The ground-state spin of Fe₁₂ as a triangular orthobicupola

All 12 sites are Fe³⁺ (s = 5/2). H = Σ J Sᵢ·Sⱼ over 24 bonds (model values, cm⁻¹):
J = 30 on 1–7, 1–10, 2–7, 2–10, 3–8, 3–11, 4–8, 4–11, 5–9, 5–12, 6–9, 6–12, 7–8, 7–9, 8–9, 10–11, 10–12, 11–12
J = 10 on 1–2, 1–6, 2–3, 3–4, 4–5, 5–6
Without diagonalizing, which total spin from 0 to 30 has the least energy E(S)? M is the total Sᶻ.

Bounds, including those in the coupled state's steps, are rounded outwards (lower ones down, upper ones up). Differences and the percentage come from the printed bounds.

Lieb–Mattis fails on the loop 1–2–7–1, with its 3 antiferromagnetic bonds. A best collinear state turns 3…7, 10 down and frustrates 1–2, 3–4, 4–5, 5–6, 8–9, 11–12, for an energy −3750 + 2×625 = −2500 and |M| = 0.

S(A) sums the spins on the sites A, and a ⊗ b → c gives the sizes of two spins and of their sum. In a coupled state Sᵢ acts as gᵢS(A) (projection theorem), with g = 1 at first. Joining A to B adds the energy K times the product S(A)·S(B), where K = Σ J gᵢgⱼ over the bonds between them:
  Align S(1,2) to 5: g = 1/2, inner bonds 10×6.25 = 62.5.
  Align S(3,7,10) to 15/2: g = 1/3.
  Align S(5,6) to 5: g = 1/2, inner bonds 10×6.25 = 62.5.
  Align S(8,11) to 5: g = 1/2.
  Align S(9,12) to 5: g = 1/2.
  S₄ with S(8,11), 5/2 ⊗ 5 → 5/2: product (8.75 − 8.75 − 30)/2 = −15, K = 2×30×(1/2) = 30, energy −450; g scales by (8.75 − 15)/8.75 = −5/7 and 12/7.
  S(1,2) with S(3,7,10), 5 ⊗ 15/2 → 5/2: product (8.75 − 30 − 63.75)/2 = −42.5, K = 4×30×(1/3)×(1/2) + 10×(1/3)×(1/2) = 65/3, energy −5525/6; g scales by (30 − 42.5)/8.75 = −10/7 and 17/7.
  S(1,2,3,7,10) with S(4,8,11), 5/2 ⊗ 5/2 → 1: product (2 − 8.75 − 8.75)/2 = −7.75, K = 10×(−5/7)×(17/21) + 4×30×(17/21)×(6/7) = 11390/147, energy < −600.49; g scales by 1/2 and 1/2.
  S(1,2,3,4,7,8,10,11) with S(5,6), 1 ⊗ 5 → 6: product (42 − 2 − 30)/2 = 5, K = 2×10×(−5/14)×(1/2) = −25/7, energy −125/7; g scales by (2 + 5)/42 = 1/6 and 5/6.
  S(1…8,10,11) with S(9,12), 6 ⊗ 5 → 1: product (2 − 42 − 30)/2 = −35, K = 4×30×(5/12)×(1/2) + 2×30×(17/252)×(1/2) + 2×30×(1/14)×(1/2) = 175/6, energy −6125/6.
So min E ≤ 2×62.5 − 450 − 5525/6 − 600.49 − 125/7 − 6125/6 < −2885.0, with S = 1. A matrix-product state certifies E(0) ≤ −3118.3. Any sector with a lower bound above that is out.

Split H − 130M into solvable pieces, whose minima add up to a lower bound. M′ is a piece's own M:
  10 S₁·S₆ − 30M′ is least at 5/2 ⊗ 5/2 → 2: 10×(−5.75) − 30×2 = −117.5; likewise S₂·S₃ and S₄·S₅
  2.5 S(1,2,7)² − 12.5M′ is least at spin 3/2: 2.5×3.75 − 12.5×(3/2) = −9.375; likewise S(1,2,10)², S(3,4,8)², S(3,4,11)², S(5,6,9)² and S(5,6,12)²
  15 S(7,8,9)² − 42.5M′ is least at spin 1/2: 15×0.75 − 42.5×(1/2) = −10; likewise S(10,11,12)²
  25 S(1,2)·S(7,10) − 75M′ is least at 5 ⊗ 5 → 2: 25×(−27) − 75×2 = −825; likewise S(3,4)·S(8,11) and S(5,6)·S(9,12)
Bonds in several pieces get their full J: 2×5 = 10 on 1–2; 25 + 5 = 30 on 1–7 (and bonds equivalent by symmetry). The pieces' fields total 75 + 30 + 2×12.5 = 130 on 1…6; 75 + 42.5 + 12.5 = 130 on 7…12. Subtract the squares' s(s+1) terms, 1181.25. The sum is −3×117.5 − 6×9.375 − 2×10 − 3×825 − 1181.25 = −4085, so at M = S, E(S) ≥ −4085 + 130S. That reaches −3118.3 at S ≈ 7.44, and excludes S ≥ 8.

A moment bound minimizes ⟨H⟩ requiring only ⟨O†O⟩ ≥ 0 for spin polynomials O of a given degree (at degree 3, scalars and vectors on connected sites), and that S² acts as S(S+1) in the moments used. Optimality adds two facts about a sector's lowest state: ⟨[H, Sᵢ·Sⱼ×Sₖ]⟩ = 0, and ⟨[O, [H, O]]⟩ ≥ 0 for O = Σ c Sᵢ·Sⱼ. Certified bounds on E(S) (costs are for S = 0), with a dash where one wasn't run:
S | multiplets | degree 1 (10 moments, <0.1 s) ≥ | degree 2 (236, 0.3 s) ≥ | + optimality (236, 0.5 s) ≥ | + degree 3 (1783, 6 s) ≥ | trial ≤
0 | 1,949,156 | −3844.3 | −3155.7 | −3147.7 | −3121.6 | −3118.3
1 | 5,696,691 | −3831.8 | −3143.8 | −3135.7 | −3109.7 | −3099.0
2 | 9,010,561 | −3807.0 | −3118.7 | −3110.9 | – | –
3 | 1.2×10⁷ | −3769.6 | −3080.5 | – | – | –
4 | 1.3×10⁷ | −3719.5 | −3028.8 | – | – | –
5 | 1.4×10⁷ | −3656.6 | −2963.6 | – | – | –
6 | 1.5×10⁷ | −3580.7 | −2884.6 | – | – | –
7 | 1.4×10⁷ | −3491.5 | −2791.4 | – | – | –
The spins not listed are already excluded.

Degree 1 removes none; degree 2 removes S = 3 to 7; optimality removes S = 2; degree 3 removes S = 1. E(0) is enclosed to 3.3 cm⁻¹ (0.11% of 3118.3). So the ground state has S = 0, as the collinear state suggests. The lowest level of another spin lies between −3110.9 + 3118.3 = 7.4 and −3099 + 3121.6 = 22.6 cm⁻¹ higher.

Uncertified, symmetrized ⟨Sᵢ·Sⱼ⟩ at S = 0 in the last relaxation (trial state in brackets), for one bond of each symmetry class: 5.94 (5.94) on 1–2, −4.88 (−4.86) on 1–6, −7.08 (−7.08) on 1–7, −3.36 (−3.35) on 7–8.